Does a stack of three dielectric layers reflect at every angle up to 45°?

An infinite stack of period 1 has thicknesses d = 0.1, 0.3 and 0.6 and permittivities ε = 2.5, 4 and 10. Let ν be the period over the vacuum wavelength, and λ = (2πν)². Light that has angle θ in vacuum obeys −(p u′)′ = λ w u, with p = 1 and w = ε − sin²θ for TE waves, or p = 1/ε and w = 1 − sin²θ/ε for TM waves. The first gap runs from ν₁ to ν₂. Is any frequency in it for both polarizations and all θ ≤ 45°?

Bounds are rounded outwards (lower ones down, upper ones up). Percentages come from the printed numbers.

As θ grows w falls, so by min–max every edge rises, and only ν₂ at 0° and ν₁ at 45° matter. At 0° the two polarizations have the same bands, so start there with TE. The edges are the two lowest antiperiodic eigenvalues λⱼ = 1/xⱼ, and by Hadamard's theorem the period's transfer matrix has (2 + tr T)/4 = Π(1 − λxⱼ). A layer with r = d/p, m = wd and φ² = λrm multiplies (u, pu′) by [[cos φ, r sin φ/φ], [−λm sin φ/φ, cos φ]]. The running product T is a power series with exact rational coefficients, shown here cut short and rounded:

through layer | r | m | T₁₁ | T₁₂ | T₂₁ | T₂₂
1 | 0.1 | 0.25 | 1 − 0.0125λ + 2.6042×10⁻⁵λ² | 0.1 − 0.00041667λ | −0.25λ + 0.0010417λ² | 1 − 0.0125λ + 2.6042×10⁻⁵λ²
2 | 0.3 | 1.2 | 1 − 0.2675λ + 0.012489λ² | 0.4 − 0.040167λ | −1.45λ + 0.13304λ² | 1 − 0.3125λ + 0.015376λ²
3 | 0.6 | 6 | 1 − 2.9375λ + 1.6358λ² | 1 − 1.3077λ | −7.45λ + 7.9480λ² | 1 − 4.5125λ + 2.7989λ²

The full, unrounded product has
(2 + tr T)/4 ≈ 1 − 1.8625 λ + 1.1086724 λ² − 0.26210982 λ³ + 0.033138334 λ⁴ − 0.0026045459 λ⁵ + …

The xⱼ are the Green's operator's eigenvalues, all positive, and Newton's identities give its traces sₙ = Σ xⱼⁿ:
s₁ = Σr Σm/4 = 1×7.45/4 = 1.8625
s₂ ≈ 1.8625 s₁ − 1.1086724 × 2 ≈ 1.2515615
s₃ ≈ 1.8625 s₂ − 1.1086724 s₁ + 0.26210982 × 3 ≈ 1.0524604
s₄ ≈ 1.8625 s₃ − 1.1086724 s₂ + 0.26210982 s₁ − 0.033138334 × 4 ≈ 0.92826201
s₅ ≈ 1.8625 s₄ − 1.1086724 s₃ + 0.26210982 s₂ − 0.033138334 s₁ + 0.0026045459 × 5 ≈ 0.84140334

Since x₁ ≤ s₁, ν₁ ≥ 0.116 (Lyapunov, Krein). The ratio sₙ/sₙ₋₁ bounds x₁ from below, being a weighted mean of the xⱼ. Likewise the roots of (s₃ − xs₂)(s₅ − xs₄) = (s₄ − xs₃)² are Ritz values, and bound x₁ and x₂ from below. From these s₂ to s₅, x² − 1.406714x + 0.4412482 ≈ 0, so x₁ ≥ 0.93457 and x₂ ≥ 0.472. Each leaves less of s₅ for the other: x₁⁵ + x₂⁵ ≤ s₅, with x₂ ≤ x₁, gives x₁ ≤ 0.96062 and x₂ ≤ 0.664. The exact traces confirm all four. Without rounding, in terms of ν = 1/(2π√x), and ending at other traces, against a true gap of about 0.046471 (uncertified, from the roots of 2 + tr T):

last trace | ν₁ | ν₂ | share of the gap proved
1 | ≥ 0.116 | ≥ 0.164 | none
2 | [0.150, 0.195] | ≥ 0.178 | none
3 | [0.157, 0.174] | ≥ 0.181 | 15.1%
4 | [0.1606, 0.1686] | [0.185, 0.406] | 35.3%
5 | [0.1623, 0.1647] | [0.195, 0.232] | 65.2%
6 | [0.16310, 0.16336] | [0.2060, 0.2125] | 91.8%
7 | [0.163194, 0.163217] | [0.20911, 0.21005] | 98.8%
8 | [0.1632021, 0.1632040] | [0.20959, 0.20973] | 99.8%
9 | [0.1632028, 0.1632030] | [0.209662, 0.209681] | 99.97%

For TM at 45°:

through layer | r | m | T₁₁ | T₁₂ | T₂₁ | T₂₂
1 | 0.25 | 0.08 | 1 − 0.01λ + 1.6667×10⁻⁵λ² | 0.25 − 0.00083333λ | −0.08λ + 0.00026667λ² | 1 − 0.01λ + 1.6667×10⁻⁵λ²
2 | 1.2 | 0.2625 | 1 − 0.2635λ + 0.011086λ² | 1.45 − 0.11521λ | −0.3425λ + 0.029273λ² | 1 − 0.233125λ + 0.0093901λ²
3 | 6 | 0.57 | 1 − 4.0285λ + 2.2960λ² | 7.45 − 7.4135λ | −0.9125λ + 1.0900λ² | 1 − 2.7696λ + 1.4322λ²

The full, unrounded product has
(2 + tr T)/4 ≈ 1 − 1.69953125 λ + 0.9320415 λ² − 0.2032240 λ³ + 0.02370338 λ⁴ − 0.001719126 λ⁵ + …

s₁ = Σr Σm/4 = 7.45×0.9125/4 = 1.69953125
s₂ ≈ 1.69953125 s₁ − 0.9320415 × 2 ≈ 1.024323
s₃ ≈ 1.69953125 s₂ − 0.9320415 s₁ + 0.2032240 × 3 ≈ 0.7665073
s₄ ≈ 1.69953125 s₃ − 0.9320415 s₂ + 0.2032240 s₁ − 0.02370338 × 4 ≈ 0.5985636
s₅ ≈ 1.69953125 s₄ − 0.9320415 s₃ + 0.2032240 s₂ − 0.02370338 s₁ + 0.001719126 × 5 ≈ 0.4793389

From these s₂ to s₅, x² − 1.25814x + 0.357121 ≈ 0, so x₁ ≥ 0.82555 and x₂ ≥ 0.432. Then x₁ ≤ 0.85775 and x₂ ≤ 0.626. The exact traces confirm all four. Without rounding, in terms of ν = 1/(2π√x), and ending at other traces, against a true gap of about 0.042441:

last trace | ν₁ | ν₂ | share of the gap proved
1 | ≥ 0.122 | ≥ 0.172 | none
2 | [0.158, 0.206] | ≥ 0.188 | none
3 | [0.166, 0.184] | ≥ 0.189 | 11.8%
4 | [0.1697, 0.1794] | [0.193, 0.445] | 32.0%
5 | [0.1718, 0.1752] | [0.201, 0.242] | 60.8%
6 | [0.17295, 0.17338] | [0.2117, 0.2188] | 90.3%
7 | [0.173106, 0.173145] | [0.2149, 0.2160] | 98.4%
8 | [0.1731206, 0.1731240] | [0.21548, 0.21562] | 99.8%
9 | [0.1731218, 0.1731222] | [0.215552, 0.215571] | 99.97%

So ν₁ at 45° lies in [0.1731218, 0.1731222] for TM, and nine traces likewise put it in [0.16771, 0.16772] for TE, against [0.209662, 0.209681] for ν₂ at 0°. Hence 0.1731222 < ν < 0.209662 is in the gap throughout, which is 79% of the gap proved at 0°.